Diffusion coefficient of an exclusion process whose hops depend on four neighbours

Each site of an infinite chain is empty (0) or holds a particle (1). Strings of adjacent sites change at these rates:
001000 ⇌ 000100: 5 both ways
001001 ⇌ 000101: 3 both ways
001010 ⇌ 000110: 3 both ways
001011 ⇌ 000111: 3 both ways
011000 ⇌ 010100: 3 both ways
011001 ⇌ 010101: 3 both ways
011010 ⇌ 010110: 3 both ways
011011 ⇌ 010111: 2 both ways
101000 ⇌ 100100: 3 both ways
101001 ⇌ 100101: 3 both ways
101010 ⇌ 100110: 3 both ways
101011 ⇌ 100111: 2 both ways
111000 ⇌ 110100: 3 both ways
111001 ⇌ 110101: 2 both ways
111010 ⇌ 110110: 2 both ways
111011 ⇌ 110111: 3 both ways
In equilibrium the sites are independent, and 0, 1 have probabilities 1/3, 2/3. Particles are conserved, so there is no gap: if nothing else is conserved, hydrodynamics predicts that a wave of small wave number k relaxes at the rate Dk². Bound the Green–Kubo coefficient D.

Bounds are rounded outwards (lower ones down, upper ones up). Percentages come from the printed bounds, and the one after “at least” is rounded down.

The density is 2/3, and the particle number's variance per site is χ = 2/9. By the Varadhan–Spohn formula, Dχ is the infimum of ΣPc(d + δG)². The sum is over the forward moves, of probability P, rate c and particle displacement d, and δG is the change in any weighted count G of local patterns. G = 0 gives Dχ ≤ (2/729)(5) + (4/729)(3) + (4/729)(3) + (8/729)(3) + (4/729)(3) + (8/729)(3) + (8/729)(3) + (16/729)(2) + (4/729)(3) + (8/729)(3) + (8/729)(3) + (16/729)(2) + (8/729)(3) + (16/729)(2) + (16/729)(2) + (32/729)(3) = 142/243, so D ≤ 71/27.

Upper bounds. Let N count a pattern, with * for any site. Scaling one count optimally removes b²/A, where b = ΣPc·d·δG and A = ΣPc·δG². For G = N(1*111) − N(111*1), the flux Pc, in units of 1/59049, splits by (d, δG) as (1, −1): 6016, (1, 0): 22090, (1, 1): 5920, (1, 2): 480. The distinct gains from a pattern of up to 5 sites that contains no 0, alone or less its mirror image:
G | b | A | D ≤
N(1**11) | 16/2187 | 2864/6561 | 2.630
N(1*111) | 16/2187 | 0.2154 | 2.629
N(1**11) − N(11**1) | 32/2187 | 0.2455 | 2.626
N(1*111) − N(111*1) | 32/2187 | 0.2347 | 2.626
Together, N(1*111) − N(111*1) and N(1*11) − N(11*1) have A = [[13856,9504], [9504,17712]]/59049 and b = (32/2187, 0). The weights −A⁻¹b = (−0.0987, 0.0529) remove b·A⁻¹b, and give D ≤ 2.624.

Lower bounds. Take other reversible rates a, of either sign, on the same moves, such that forward minus backward rates in a window equal h(window less its last site) − h(window less its first). Then ΣPa·δG = 0 for every G, and Cauchy–Schwarz gives Dχ ≥ (ΣPad)²/Σ(Pa²/c).
With each rule padded to 6 sites, take a = 7 for 001000→000100, 6 for 001001→000101, 5 for 001010→000110, 5 for 001011→000111, 5 for 011000→010100, 4 for 011001→010101, 4 for 011010→010110, 4 for 011011→010111, 6 for 101000→100100, 5 for 101001→100101, 4 for 101010→100110, 4 for 101011→100111, 5 for 111000→110100, 4 for 111001→110101, 4 for 111010→110110, 4 for 111011→110111. Then h = 7[**1**] − [**1*1] − 2[**11*] + [**111] + [*1**1] + [*1*1*] − [*1*11] − 2[*11**] + [*111*] + [1**1*] − [1*1**] − [11*1*] + [111**], where brackets test a pattern. So Dχ ≥ (26/27)²/(17894/10935), and D ≥ 2.550.

Optimizing over all patterns, or all such rates, within a window:
sites | independent choices of a | D ≥ | D ≤ | seconds
2 | – | – | 2.630 | <0.01
3 | – | – | 2.630 | <0.01
4 | – | – | 2.630 | <0.01
5 | – | – | 2.624 | 0.01
6 | 4 | 2.553 | 2.600 | 0.1
7 | – | – | 2.598 | 0.2
8 | 10 | 2.566 | 2.597 | 0.8
10 | 32 | 2.579 | – | 2

So 2.579 ≤ D ≤ 2.597, a width of 0.69% of the upper bound. The uncorrelated estimate G = 0 is too high by at least 1.2%. With the same rates at other densities (a on 8 sites, G on 7):
density | bound from G = 0 | D ≥ | D ≤
2/11 | 3.877 | 3.841 | 3.859
2/5 | 3.106 | 3.050 | 3.079
6/7 | 2.641 | 2.608 | 2.623
18/19 | 2.822 | 2.814 | 2.817